TE gap above band 1 of a hexagonal photonic crystal of round holes, with plane group p31m

Light in the plane of an infinite crystal obeys −∇·(∇H/ε) = (2πν)² H, for the field perpendicular to the plane, where ν is 1 over the vacuum wavelength. The cell is spanned by two unit vectors 120° apart. With centres in fractional coordinates, ε = 1 in discs of radius 0.16 centred at (0, 0.8), (0.2, 0.2) and (0.8, 0); ε = 1 in discs of radius 0.08 centred at (0, 1/3), (1/3, 0) and (2/3, 2/3); and ε = 6 elsewhere. Bound max ν₁(k) and min ν₂(k) over the Brillouin zone.

Bounds, including that on |k|, are rounded outwards (lower ones down, upper ones up). So are the percentages that bound gap/midgap, which come from the printed bounds on ν.

Wave vectors are listed in the reciprocal basis, so exp(2πi G·r) is periodic for integers G = (h, j), and |G|² = (4/3)[h² + hj + j²]. The discs fill f = 3×π×0.16²/(√3/2) ≈ 0.2786 and 3×π×0.08²/(√3/2) ≈ 0.0696499 of the cell. So 1/ε has mean 0.4569 and Fourier coefficients (5/6) × Σ f F S, where F = 2J₁(x)/x at x = 2π|G| × radius, and S is the mean of exp(−2πi G·r) over the centres. These are the first few, with each entry calculated from unrounded values:

G | G² | x | F | S | coefficient
(1, 0) | 4/3 | 1.16, 0.58 | 0.841, 0.958 | 0.539, 0 | 0.1053
(1, 1) | 4 | 2.01, 1.01 | 0.573, 0.879 | −0.064 + 0.438i, −0.5 − 0.866i | −0.0340 + 0.0141i
(2, 0) | 16/3 | 2.32, 1.16 | 0.462, 0.841 | −0.206, 0 | −0.0221
(2, 1) | 28/3 | 3.07, 1.54 | 0.203, 0.733 | −0.436 + 0.709i, 0 | −0.0206 + 0.0334i
(3, 0) | 12 | 3.48, 1.74 | 0.083, 0.666 | −0.206, 1 | 0.0347
(2, 2) | 16 | 4.02, 2.01 | −0.037, 0.573 | −0.436 + 0.709i, −0.5 + 0.866i | −0.0129 + 0.0227i
(3, 1) | 52/3 | 4.19, 2.09 | −0.064, 0.544 | −0.064 + 0.438i, 0 | 0.0009 − 0.0065i

Write [g] for a function's matrix in the kept plane waves. Ritz's method, with [1/ε], gives upper bounds. By Cauchy–Schwarz, multiplication by a positive g is at least the operator that is [1/g]⁻¹ on those waves and 0 on the rest. Apply that to g = 1/ε − 1/c, with a constant c > 6. The omitted waves then decouple and see ε = c. So replacing [1/ε] by 1/c + [1/g]⁻¹ gives lower bounds, so long as each omitted wave has |k + G|² ≥ cν².

For example, at k = (1/2, 0) keep the two waves with |k + G|² = 1/3, the next having 1. The better standing wave puts 0.3482 − 0.1263 of its squared gradient in the discs, so its Ritz value is ν² ≈ (1/3)×(0.2219/1 + 0.7781/6), and ν₁ ≤ 0.343. For ν = 0.252, c ≈ 15.75, and the replacement's smaller eigenvalue is 1/c + 1/(0.2219×1.0678 + 0.7781×9.6923) ≈ 0.1921, at least ν²/|k|² ≈ 0.1905. So ν₁ ≥ 0.252 there.

Symmetry and time reversal leave 1/12 of the zone, a triangle with corners Γ = (0, 0), M = (1/2, 0) and K = (1/3, 1/3). There |k| ≤ 0.667, so c = (least omitted |G| − 0.667)²/0.58², rounded down, serves up to ν = 0.58. The usual inverse rule, [ε]⁻¹, is the limit c → ∞, which has no such guarantee. Where a coarse search puts the edges:

waves | next G² | c | ν₁ at K | ν₂ at M | ν₂ by the inverse rule | time
19 | 28/3 | 16.9 | [0.296, 0.337] | [0.306, 0.410] | 0.323 | 7 ms
61 | 76/3 | 56.6 | [0.303, 0.320] | [0.335, 0.390] | 0.338 | 15 ms
199 | 76 | 192 | [0.3066, 0.3151] | [0.343, 0.376] | 0.344 | 0.1 s
595 | 676/3 | 611 | [0.3071, 0.3115] | [0.345, 0.363] | 0.346 | 2.9 s

With 595 waves, the symmetry points and corners have:

k | vacuum ν² | ν₁ | ν₂
Γ | 0, 4/3 (×6) | [0.000, 0.001] | [0.543, 0.553]
M | 1/3 (×2) | [0.270, 0.276] | [0.345, 0.363]
K | 4/9 (×3) | [0.307, 0.312] | [0.379, 0.397]

The quadratic form is convex in k. So on a triangle, the top Ritz value in the centre's lowest state is greatest at a corner, and bounds ν₁ from above. Five triangles give ν₁ ≤ 0.346:

corners | its ν there
Γ, M, (1/6, 1/6) | 0.127, 0.333, 0.186
(1/6, 1/6), (1/3, 1/12), (1/4, 1/4) | 0.187, 0.239, 0.269
(1/4, 1/4), (1/3, 1/12), K | 0.267, 0.250, 0.346
(1/3, 1/12), (5/12, 1/6), K | 0.262, 0.298, 0.339
(1/3, 1/12), M, (5/12, 1/6) | 0.254, 0.287, 0.300

For ν₂, take the lower-bound form, replace it by its tangent in k at the centre, and add a large penalty, of rank one, on its own lowest state there. The least eigenvalue is then at most ν₂², and concave in k, so it's least at a corner. Five triangles give ν₂ ≥ 0.313:

corners | its ν there
Γ, (1/4, 0), (1/6, 1/6) | 0.536, 0.454, 0.458
(1/6, 1/6), (1/3, 1/12), K | 0.457, 0.388, 0.325
(1/4, 0), (1/3, 1/12), (1/6, 1/6) | 0.456, 0.388, 0.462
(1/4, 0), M, (1/3, 1/12) | 0.449, 0.313, 0.392
(1/3, 1/12), M, K | 0.379, 0.329, 0.338

Now bisect the worst cell repeatedly, each half keeping its parent's bound if that is better.

triangles | max ν₁ ≤ | min ν₂ ≥ | gap/midgap ≥ | time
1 + 1 | 0.375 | 0.284 | not proved | 2.0 s
5 + 5 | 0.346 | 0.313 | not proved | 11 s
20 + 20 | 0.313 | 0.345 | 9.7% | 45 s
80 + 80 | 0.312 | 0.345 | 10.0% | 180 s

So 0.312 < ν < 0.345 has no TE mode. Conversely ν₁ ≥ 0.3071 at K and ν₂ ≤ 0.363 at M, which encloses both edges and limits the ratio to 16.7%. Before rounding, the cutoff's uncertainty in those two levels makes up nearly all of the enclosures' combined width. Those two Ritz states hold 91% and 56% of their electric energy where ε = 6.

TM modes fill this gap: band 2 runs from below 0.293 at M to above 0.478 at Γ.

With 301 waves and other sizes:

radius | max ν₁ | min ν₂
0.145, 0.065 | [0.298, 0.304] | [0.315, 0.333]
0.155, 0.075 | [0.303, 0.310] | [0.334, 0.357]
0.165, 0.085 | [0.310, 0.318] | [0.356, 0.384]

Raising ε anywhere lowers every frequency, so 0.318 < ν < 0.334 stays free of TE modes even if each radius errs independently by up to 0.005.